XY ring of four spins with a mode that reaches three spins

With Pauli matrices X, Y, Z, and no cut-off on the quanta, whose energy is the unit,
H = h + a†a + gV(a + a†), g = 0.6,
h = −0.25(X₁X₂ + Y₁Y₂ + X₁X₄ + Y₁Y₄ + X₂X₃ + Y₂Y₃ + X₃X₄ + Y₃Y₄),
V = Z₁ + Z₂ + Z₃.
Enclose the lowest energy E.

Bounds are rounded outwards (lower ones down, upper ones up). Gaps come from the printed numbers.

h has the lowest level −1.414. With |A|² = A†A, dropping |a + gV|² leaves h − 0.36V² ≥ −3.414, where
V² = 3 + 2(Z₁Z₂ + Z₁Z₃ + Z₂Z₃).
The bound ignores the commutators
C = [h, V] = −0.5i(X₁Y₄ − Y₁X₄ + X₃Y₄ − Y₃X₄),
D = [V, C] = X₁X₄ + Y₁Y₄ + X₃X₄ + Y₃Y₄,
C†C = 1 + 0.5(X₁X₃ + Y₁Y₃ − Z₁Z₄ − Z₃Z₄).

Eigenstates have ⟨[H, Va]⟩ = ⟨(C − V)a − gV²⟩ = 0. Adding cg times this and its adjoint turns the square into |a + g(1 − c)V − gcC|², and leaves h − g²[(1 + c²)V² − c(1 − c)D + c²C†C]. Its lowest level, a lower bound on E for any c, is at least −3.406 at c = 0.02, −3.404 at 0.03, −3.401 at 0.05, −3.412 at 0.1 and −3.445 at 0.15 (near the best of eleven values tried, 10 ms in all). For c = 0.05 the operator is
h − 0.3609V² + 0.0171D − 0.0009C†C = −1.0836 − 0.25(X₁X₂ + Y₁Y₂ + X₂X₃ + Y₂Y₃) − 0.7218(Z₁Z₂ + Z₁Z₃ + Z₂Z₃) − 0.00045(X₁X₃ + Y₁Y₃ − Z₁Z₄ − Z₃Z₄) − 0.2329(X₁X₄ + Y₁Y₄ + X₃X₄ + Y₃Y₄).

The adiabatic bound works with the coordinate q = (a + a†)/2 instead. The zero-point energy of an oscillator of frequency κ gives a†a ≥ (1 − κ²)q² − (1 − κ)/2, and what is left can be minimized at each q. The lowest level of h + 1.2qV is concave in q, so it lies above its chords, and its slope is at most 3.6 in size. At q = 0, ±0.4, …, ±2.4 it is at least −1.415, −1.906, −3.137, −4.494, −5.891, −7.305, −8.727. With κ = 0.1 the worst piece is −0.235 − 3.535q + 0.99q² − 0.45, at q ≈ 1.785, so E ≥ −3.841. A finer and wider grid gives −3.839 at κ = 0.1, and a coherent state at q = 1.8 gives E ≤ −3.355.

Ritz gives −1.784 with 1 quantum, −2.373 with 2, −3.018 with 4, −3.347 with 8 and −3.3657690 with 16. From below, E ≥ x if every 16×16 pivot Fₙ = h + n − x − (n + 1)g²VFₙ₊₁⁻¹V is positive, where a completed square shows Fₙ ≥ n/2 for large n. With that and Ritz at 28 quanta, E is in [−3.3657696, −3.3657695] (60 ms). Relative to the shift from h's level (≈ 1.95) the gaps are 2.5% (square), 1.8% (commutator) and 24% (adiabatic).

uncertified means | h | V² | D | C†C
lowest level at c = 0 | −0.34 | 8.53 | 1.30 | 1.99
at c = 0.05 | −0.32 | 8.58 | 1.23 | 1.99
Ritz state, with ⟨a†a⟩ ≈ 3.1 | −0.25 | 8.72 | 0.98 | 2.00

As g varies, with the lower bounds on the left:
g | square | commutator (c) | adiabatic (κ) | E | coherent state
0.15 | −1.437 | −1.429 (0.25) | −1.475 (0.88) | [−1.424, −1.423] | −1.414
0.3 | −1.505 | −1.474 (0.25) | −1.690 (0.45) | [−1.453, −1.452] | −1.414
0.45 | −2.124 | −2.108 (0.1) | −2.496 (0.15) | [−2.060, −2.059] | −2.032
0.6 | −3.414 | −3.401 (0.05) | −3.839 (0.1) | [−3.366, −3.365] | −3.355
0.9 | −7.368 | −7.362 (0.02) | −7.835 (0.05) | [−7.344, −7.343] | −7.341
1.2 | −13.004 | −13.001 (0.01) | −13.489 (0) | [−12.990, −12.989] | −12.979